The sixth light-hole miniband of a GaAs/AlGaAs superlattice with ten layers in 55.7 nm

At zero in-plane momentum, a light hole's envelope u(z) has H = −(d/dz) p (d/dz) + V, with p = (38.1/m) meV nm² for a relative mass m. These model layers repeat without end:

layer | material | d (nm) | V (meV) | m
1 | Al0.4Ga0.6As | 3 | 200 | 0.13
2 | GaAs | 10 | 0 | 0.09
3 | Al0.4Ga0.6As | 1.2 | 200 | 0.13
4 | GaAs | 6 | 0 | 0.09
5 | Al0.4Ga0.6As | 2.5 | 200 | 0.13
6 | GaAs | 10 | 0 | 0.09
7 | Al0.4Ga0.6As | 3 | 200 | 0.13
8 | GaAs | 10 | 0 | 0.09
9 | Al0.4Ga0.6As | 3 | 200 | 0.13
10 | GaAs | 7 | 0 | 0.09

Enclose miniband 6 for all Bloch vectors, in meV.

All bounds are rounded outwards (lower ones down, upper ones up). Widths, gaps and percentages come from the printed bounds.

A free (Neumann) cut lets u jump, so it can only lower the levels. A hard (Dirichlet) one forces u = 0, and can only raise them. Neither leaves any dependence on the Bloch vector. Cutting all ten interfaces leaves boxes with levels V + p(jπ/d)², from j = 0 if free and j = 1 if hard. Here p ≈ 293.1, 423.33, 293.1, 423.33, 293.1, 423.33, 293.1, 423.33, 293.1, 423.33 and pπ²/d² ≈ 321.4, 41.78, 2009, 116.1, 462.8, 41.78, 321.4, 41.78, 321.4, 85.27. Rounded outwards, the free levels start 0, 0, 0, 0, 0, 41, 41 and the hard ones 42, 42, 42, 86, 117, 168, 168.

Cutting through the middles of layers 1, 3, 5, 7 and 9 leaves five wells.

between layers | lowest free levels ≥ | lowest hard levels ≤
1 and 3 | 17.33, 74.83, 176.43 | 27.77, 111.69
3 and 5 | 31.66, 145.38 | 63.24, 256.99
5 and 7 | 20.35, 80.96 | 25.45, 102.54
7 and 9 | 20.85, 82.34 | 24.97, 100.58, 228.02
9 and 1 | 33.48, 129.67 | 42.42, 171.93

Sorted, these put miniband 6 in [74.83, 100.58] and miniband 7 above 80.96, which doesn't separate them.

Each level is certified by a count. A layer's solution with end values u and w gives ⟨H − E⟩ = a(u² + w²) − 2buw, where q = √(|E − V|/p), a = pq cot qd and b = pq/sin qd (hyperbolic if E < V). Adding these forms gives an exact Schur complement, a cyclic matrix in which neighbouring interfaces couple by −b (the last by +b if u is antiperiodic). So the levels below E number Σ ⌊qd/π⌋, over layers with E > V, plus that matrix's negative pivots (Wittrick–Williams).

By Floquet theory the bottom of miniband 6 is the sixth antiperiodic level. At E = 85.71, with p and q unrounded in the later columns:

layer | E − V | q | qd | a | b
1 | −114.29 | 0.6245 | 1.873 | 191.863 | 57.581
2 | 85.71 | 0.4500 | 4.500 | 41.155 | −194.878
3 | −114.29 | 0.6245 | 0.749 | 288.322 | 222.786
4 | 85.71 | 0.4500 | 2.700 | −402.699 | 445.478
5 | −114.29 | 0.6245 | 1.561 | 199.887 | 80.367
6 | 85.71 | 0.4500 | 4.500 | 41.155 | −194.878
7 | −114.29 | 0.6245 | 1.873 | 191.863 | 57.581
8 | 85.71 | 0.4500 | 4.500 | 41.155 | −194.878
9 | −114.29 | 0.6245 | 1.873 | 191.863 | 57.581
10 | 85.71 | 0.4500 | 3.150 | 23424.144 | −23424.918

From the interface before layer 1, the diagonal is 23616.007, 233.018, 329.477, −114.377, −202.812, 241.042, 233.018, 233.018, 233.018, 23616.007 and the corner entry −23424.918. These rounded entries have pivots 23616, 233, 166, −413, 278, 218, 58.7, 176, 17.8, 5.0, of the same signs as the exact ones, so the count is 4 + 1 = 5 and the bottom is above 85.71.

The top of miniband 6 is the sixth periodic level. At E = 86.19:

layer | E − V | q | qd | a | b
1 | −113.81 | 0.6232 | 1.869 | 191.531 | 57.698
2 | 86.19 | 0.4512 | 4.512 | 38.761 | −194.909
3 | −113.81 | 0.6232 | 0.748 | 288.143 | 222.871
4 | 86.19 | 0.4512 | 2.707 | −411.840 | 453.982
5 | −113.81 | 0.6232 | 1.558 | 199.582 | 80.486
6 | 86.19 | 0.4512 | 4.512 | 38.761 | −194.909
7 | −113.81 | 0.6232 | 1.869 | 191.531 | 57.698
8 | 86.19 | 0.4512 | 4.512 | 38.761 | −194.909
9 | −113.81 | 0.6232 | 1.869 | 191.531 | 57.698
10 | 86.19 | 0.4512 | 3.159 | 11275.552 | −11277.170

From the interface before layer 1, the diagonal is 11467.083, 230.292, 326.904, −123.697, −212.258, 238.343, 230.292, 230.292, 230.292, 11467.083 and the corner entry 11277.170. These rounded entries have pivots 11467, 230, 162, −431, 266, 214, 52.8, 167, 3.1, −27.4, of the same signs as the exact ones, so the count is 4 + 2 = 6 and the top is below 86.19.

Bisecting on the same count gives the levels for each choice of cut:

cut at | bottom ≥ | top ≤ | excess over the last row's width | time
every interface | 41 | 168 | 2.7×10⁴% | –
every barrier | 74.83 | 100.58 | 5438% | 0.99 s
middle of layer 1 only | 85.339 | 86.231 | 92% | 0.1 s on average
middle of layer 2 only | 49.0 | 90.3 | 8782% | –
middle of layer 3 only | 78.60 | 86.89 | 1683% | –
middle of layer 4 only | 45.8 | 86.8 | 8717% | –
middle of layer 5 only | 82.78 | 88.22 | 1070% | –
middle of layer 6 only | 45.9 | 88.1 | 8975% | –
middle of layer 7 only | 85.63 | 90.80 | 1012% | –
middle of layer 8 only | 45.4 | 90.1 | 9513% | –
middle of layer 9 only | 83.75 | 87.24 | 651% | –
middle of layer 10 only | 45.5 | 91.4 | 9771% | –
no cut | 85.717 | 86.182 | – | 0.1 s

The free cut in layer 3 loses about 7.1 at the bottom. Adding γu² just after it and subtracting γu² just before it changes nothing in the uncut crystal, but makes the bound 83.451 at γ = −53, 85.712 at γ = −110 and 84.268 at γ = −210 meV nm. These γ are chosen from the uncut crystal's edge state, as about half, once and twice its p(du/dz)/u ≈ −106 there.

With no cut, the bottom is also at most 85.718 and the top at least 86.181, so the width lies in [0.463, 0.465]. Miniband 5 ends in [45.436, 45.437], so the gap below lies in [40.280, 40.282]. Miniband 7 starts in [91.370, 91.371], so the gap above lies in [5.188, 5.190].